Pairing of 20 active neutrons in the orbits above ²⁰⁸Pb: quasi-spin bounds

Above a frozen core, the model keeps three levels (g9/2, i11/2, j15/2) at ε = 0, 0.8, 1.4 MeV, with room for 5, 6, 8 time-reversed pairs. Of the 20 neutrons, two in i11/2 stay unpaired (seniority 2), and their fixed energy 1.6 is left out. With p_j pairs in level j, and S₊ = Σ S_j₊ creating a pair in any state,
H = 1.6 p₂ + 2.8 p₃ − G S₊S₋, G = 0.4 MeV.
Bound the lowest energy E in this sector.

Bounds are rounded outwards (lower ones down, upper ones up), and the terms that go into them to the safe side. Gaps come from the printed numbers, unless stated otherwise.

Blocking leaves Ω = 5, 4, 8 places for 9 pairs. The levels are quasi-spins 5/2, 2, 4, with S_j₊S_j₋ = p_j(Ω_j − p_j + 1). The Fermi sea p = (5, 4, 0) gives E ≤ 6.4 − 0.4·(5·1 + 4·1) = 2.8. The total quasi-spin is ≤ 17/2, so its Casimir gives S₊S₋ ≤ 9·9 = 81 and E ≥ 6.4 − 0.4·81 = −26. The state φ that attains 81 fills each level to 9/17, and has energy (9/17)·28.8 − 32.4 ≤ −17.15.

Pair vibrations (RPA). Close the lowest two levels, with nine pairs and energy 6.4. Let b = S_j₋/√Ω_j above and S_j₊/√Ω_j below. Then b†b is at most the number of excitations and [b, b†] ≤ 1, so Bogoliubov's sum of squares for true bosons, if stable, still bounds H from below. Give the bosons the coupling 0.045, and bound the other 0.355 of G by the Casimir. The modes solve
5/z + 4/(z − 1.6) + 8/(2.8 − z) = 1/0.045.
At z = 2.024 the left side is at most 2.471 + 9.434 + 10.310 < 1/0.045, so this chemical potential is stable, and the roots below that are ≤ 0.228 and 2.024. Their shifts from the closed levels give the zero-point energy, so E ≥ 6.4 − (0.228 − 0) − (2.024 − 1.6) − 0.355·81 ≥ −23.01.

Schur complement. The state φ draws 9 of 17 places without replacement, so its energy variance is (9·8/16)·[72.96/17 − (28.8/17)²] ≤ 6.398. Orthogonal to φ the quasi-spin is ≤ 15/2, so S₊S₋ ≤ 8·8 and H ≥ 6.4 − 0.4·64 = −19.2. With φ's energy rounded down, the lower root of (−17.153 − E)(−19.2 − E) = 6.398 gives E ≥ −20.91.

Barta. No off-diagonal element of H is positive, so E is at least the least local energy Hψ/ψ of any ψ > 0. With the amplitude Π x_j^p_j on each placement of the 9 pairs, Hψ/ψ = Σ 2ε_j p_j − G[9 + (Σ p_j/x_j)(Σ (Ω_j − p_j) x_j)]. For x = 1, 0.822, 0.677, the five lowest of the 29 fillings p and the highest are
(5, 4, 0): 6.4 − 0.4·(9 + 9.8662·5.416) ≥ −18.575
(1, 0, 8): 22.4 − 0.4·(9 + 12.8169·7.288) ≥ −18.564
(5, 0, 4): 11.2 − 0.4·(9 + 10.9085·5.996) ≥ −18.563
(5, 3, 1): 7.6 − 0.4·(9 + 10.12674·5.561) ≥ −18.526
(0, 1, 8): 24 − 0.4·(9 + 13.0334·7.466) ≥ −18.523
(1, 4, 4): 17.6 − 0.4·(9 + 11.7746·6.708) ≥ −17.594
So E ≥ −18.575.

Two-level pieces. Write H as a sum of two pieces, each with one step of the spectrum and a share of G, so that E is at least the sum of their minima. With q pairs above level k, a piece is tridiagonal in q, for two quasi-spins that Perron–Frobenius makes maximal.
k | piece | quasi-spins | q | lowest ≥
1 | 1.6 q − 0.216 S₊S₋ | 5/2, 6 | 4 to 9 | −7.969
2 | 1.2 q − 0.184 S₊S₋ | 9/2, 4 | 0 to 8 | −10.339
Piece 1 has diagonal (−2.456, −2.368, −1.416, 0.4, 3.08, 6.624) and off-diagonal −0.216·(√200, √336, √378, √320, √180). Shifted by 7.969, its pivots are 5.51, 3.91, 2.54, 1.43, 0.618, 1.0 > 0.
Summing both, E ≥ −18.308.

The projected BCS state (S₁₊ + 0.79 S₂₊ + 0.66 S₃₊)⁹|blocked⟩/9! has a squared norm of about 350, the t⁹ coefficient of (1 + t)⁵ (1 + 0.6241 t)⁴ (1 + 0.4356 t)⁸. It has ⟨p⟩ ≈ 3.29, 2.16, 3.55 and, from unrounded values, Σ 2ε_j⟨p_j⟩ ≤ 13.39039 and ⟨S₊S₋⟩ ≥ 78.68474, so E ≤ 13.39039 − 0.4·78.68474 ≤ −18.0835. Barta's least and greatest local energies Hψ/ψ for a converged ψ > 0 (29 components, 10 ms) give −18.0840 ≤ E ≤ −18.0839, with ⟨p⟩ ≈ 3.29, 2.16, 3.55. That upper bound is a gain of 20.8839 MeV on the sea, of which this projected state misses 0.0019%.

The column G = 0.4 gives the gap from each lower bound above to −18.0839, as a share of that gain. The other two use their own gains, and retuned, unrounded bounds.
method | G = 0.1 | G = 0.4 | G = 1.6 | time
Casimir | 319% | 38% | 8.1% | <1 ms
bosons | 145% | 24% | 5.3% | 30 ms
Schur | 267% | 14% | 0.10% | <1 ms
Barta | 51% | 2.4% | 0.13% | 20 ms
two-level pieces | 37% | 1.1% | 0.053% | 9 ms